Boundary terms in a cluster bound for the Hubbard model on the triangular necklace at n = 3/2

Spin-½ electrons move on an infinite one-dimensional lattice with sites A, B and C in each cell. Each cell's bonds, with the far end's cell offset in brackets, are of three types:
  α (in triangles): A–B, A–C
  β (in triangles): B–C
  γ (backbone): A–A(1)
Coordination numbers are 4 for A, and 2 for B and C.

  H = −Σ_bonds t T_ij + Σ_sites U d_i,

with T_ij = Σ_σ (c†_iσ c_jσ + h.c.), n_i = n_i↑ + n_i↓ and d_i = n_i↑ n_i↓. Here t = 1 and U = 2. There are n = 3/2 electrons per site, or 9/2 per cell, and e is the ground-state energy per site.

Take the cluster A0 B0 A1 B1 C1 A2, with sites numbered 1 to 6 in that order. Sites are named by position, so B1 is site B of cell 1. Which equalities between the means of equivalent operators raise its lower bound on e most, once the weights of H's own terms are optimized?

Bounds are rounded outwards (lower ones down, upper ones up). Gaps and percentages come from the printed numbers.

Averaging a ground state over the lattice's symmetries keeps its energy and gives equivalent terms equal means. The equivalent sites are B ~ C. So if a cluster operator h has the same total coefficient, for each type of term, as one cell of H − μ Σ n_i, then 3e − 4.5μ = ⟨h⟩, which is at least the lowest level λ of h over all sectors of particle number and Sᶻ. Each bound has its own best μ, and a cluster's means refer to a mixture of the lowest states of h with the right density. The cluster has the bonds α 12 34 35, β 45, γ 13 36. Equal weights give
  h = −(2/3)(T_12 + T_34 + T_35) − T_45 − 0.5(T_13 + T_36) + (2/3)(d_1 + d_3 + d_6) + (4/3)(d_2 + d_4 + d_5) − μ[(1/3)(n_1 + n_3 + n_6) + (2/3)(n_2 + n_4 + n_5)],
and e ≥ 0.01641 at μ ≈ 2.74. The largest sector has 400 states. Some of the means that should agree are (uncertified)
  d_1 0.451, d_3 0.305, d_6 0.720;
  d_2 0.766, d_4 0.436, d_5 0.436;
  T_12 0.741, T_34 0.482, T_35 0.482;
  T_13 1.298, T_36 0.956;
  n_1 1.391, n_3 1.165, n_6 1.709;
  n_2 1.762, n_4 1.428, n_5 1.428.
The optimized weights, at μ = 2.96, round to
  h = −0.08 T_12 − 1.92(T_34 + T_35)/2 − T_45 − 0.54 T_13 − 0.46 T_36 + 0.39 d_1 + 1.38 d_3 + 0.23 d_6 + 4(d_4 + d_5)/2 − 0.46 n_1 − 2.25 n_3 − 0.25 n_6 − 0.02 n_2 − 5.9(n_4 + n_5)/2.
With 0, 1, 2, … electrons the lowest levels are about 0.00, −4.73, −8.95, −10.39, −11.53, −12.35, −12.64, −12.788, −12.793, −12.794, −12.793, −12.37, −11.76. The proved minimum gives e ≥ [−12.79431 + 2.96 × 4.5]/3 = 0.17523. A separate certificate, not shown, has less rounded coefficients, and its own minimum over all particle numbers gives 0.17606.

Upper bounds come from trial states. Uncorrelated sites, filled at random so as to minimize just the on-site terms, have energy 1. A Hartree–Fock state in a doubled cell (local spins up to 0.20, hardly any net spin) gives e ≤ 0.27825. Matrix-product states of bond dimension 16, 40 and 100 give e ≤ 0.27049, 0.26226 and 0.26177. A gap is the distance from a lower bound to 0.26177, relative to the energy 1 − 0.26177 = 0.73823 gained over the uncorrelated sites.

If operators F and G are equivalent in the lattice, a multiple of F − G may be added to h, and the best one forces ⟨F⟩ = ⟨G⟩. We write S_i for the spin at i and X_ij = Σ_σ (c†_iσ c_jσ + h.c.) n_i,−σ. For the five types of operator whose means disagree most, among simple ones on up to three orbitals, imposing just the most violated relation gives
  n_4 T_23 − n_2 T_14, with mean 0.389: e ≥ 0.17693;
  n_5 T_23 − n_2 T_15, with mean 0.381: e ≥ 0.17693;
  n_1 T_23 − n_3 T_56, with mean 0.347: e ≥ 0.17686;
  T_23 − T_56, with mean 0.249: e ≥ 0.17674;
  X_23 − X_41, with mean 0.237: e ≥ 0.17687.
Each step below makes such trials and keeps the best, reoptimizing all coefficients. An arrow is a translation, and ~ another symmetry.
step | F | G | their sites | ⟨F⟩, ⟨G⟩ before | both after | lower bound | its rise as a share of the starting gap
1 | n_4 T_23 | n_2 T_14 | B1 B0 A1 ~ B0 A0 B1 | −0.289, −0.678 | −0.255 | 0.17693 | 1.0%
2 | n_5 T_23 | n_2 T_15 | C1 B0 A1 ~ B0 A0 C1 | −0.378, −1.082 | −0.626 | 0.18264 | 6.7%
3 | n_1 n_2 n_5 | n_2 n_3 n_5 | A0 B0 C1 ~ B0 A1 C1 | 3.383, 3.340 | 3.355 | 0.18277 | 0.2%
4 | n_5 S_4·S_6 | n_5 S_1·S_4 | C1 B1 A2 ~ C1 A0 B1 | −0.033, −0.055 | −0.047 | 0.18280 | 0.04%
5 | n_1 T_23 | n_3 T_46 | A0 B0 A1 → A1 B1 A2 | −0.652, −0.693 | −0.654 | 0.18283 | 0.04%

At step 2 the largest mismatch, 0.811 between n_4 T_56 and n_5 T_46, would have gained 0.00178, against 0.00571 for the one kept.

Optimizing the weights of H's terms imposes 11 relations and gives 0.17606. Whole families, with P_ij = c†_i↑ c†_i↓ c_j↓ c_j↑ + h.c., Y_ij = Σ_σ (c†_iσ c_jσ + h.c.)(n_i,−σ − n_j,−σ)², S_ij = ½ c†_i σ c_j + h.c. (σ being the Pauli matrices) and R_kij = c†_k↑ c†_k↓ (c_i↓ c_j↑ + c_j↓ c_i↑) + h.c., add to that:
family | more relations | lower bound | share of that gap closed
+ n_k T_ij | 28 | 0.18365 | 8.9%
+ X_ij | 19 | 0.18354 | 8.7%
+ d_k T_ij | 28 | 0.18338 | 8.5%
+ T_ij | 4 | 0.18326 | 8.4%
+ R_kij | 28 | 0.18072 | 5.4%
+ Y_ij | 7 | 0.18014 | 4.8%
+ S_k·S_ij | 28 | 0.17986 | 4.4%
+ n_k S_i·S_j | 28 | 0.17815 | 2.4%
+ d_k S_i·S_j | 28 | 0.17789 | 2.1%
+ S_i·S_j | 7 | 0.17783 | 2.1%
+ P_ij | 7 | 0.17667 | 0.7%
+ n_k n_i n_j | 8 | 0.17638 | 0.4%
+ n_i d_j | 19 | 0.17633 | 0.3%
+ n_i n_j | 7 | 0.17625 | 0.2%
+ d_i d_j | 7 | 0.17620 | 0.2%
+ the families on up to two orbitals together | 77 | 0.18410 | 9.4%
The first eight families' largest mismatches at the optimized weights are n_4 T_23 −0.289 against n_2 T_14 −0.678; X_23 −0.138 against X_41 −0.375; d_4 T_23 −0.105 against d_2 T_14 −0.247; T_23 −0.185 against T_56 −0.434; R_312 −0.048 against R_635 −0.105; Y_23 −0.075 against Y_56 −0.168; S_1·S_34 0.119 against S_3·S_12 0.060; n_1 S_2·S_3 −0.021 against n_3 S_5·S_6 −0.075.
The last row took 7 s from a warm start, and the five chosen relations reach 84% of its gain over their starting point.

The gap 0.07767 of the best bound splits among the terms of H by the difference of their uncertified means:
term | coefficient per site | mean in the bound | in the best trial state | part of the gap
d_i on A | 2/3 | 0.4625 | 0.4533 | −0.0061
d_i on B and C | 4/3 | 0.5539 | 0.5570 | 0.0041
T_ij on α bonds | −2/3 | 0.4149 | 0.4086 | 0.0042
T_ij on β bonds | −1/3 | 0.6045 | 0.6061 | −0.0005
T_ij on γ bonds | −1/3 | 1.1540 | 0.9260 | 0.0760

Result: 0.18410 ≤ e ≤ 0.26177, a gap of 11%. The lower bound comes from adding the families on up to two orbitals together, by a separate certificate that is not shown. The best mean-field energy found, 0.27825, is too high by 0.01648 to 0.09415.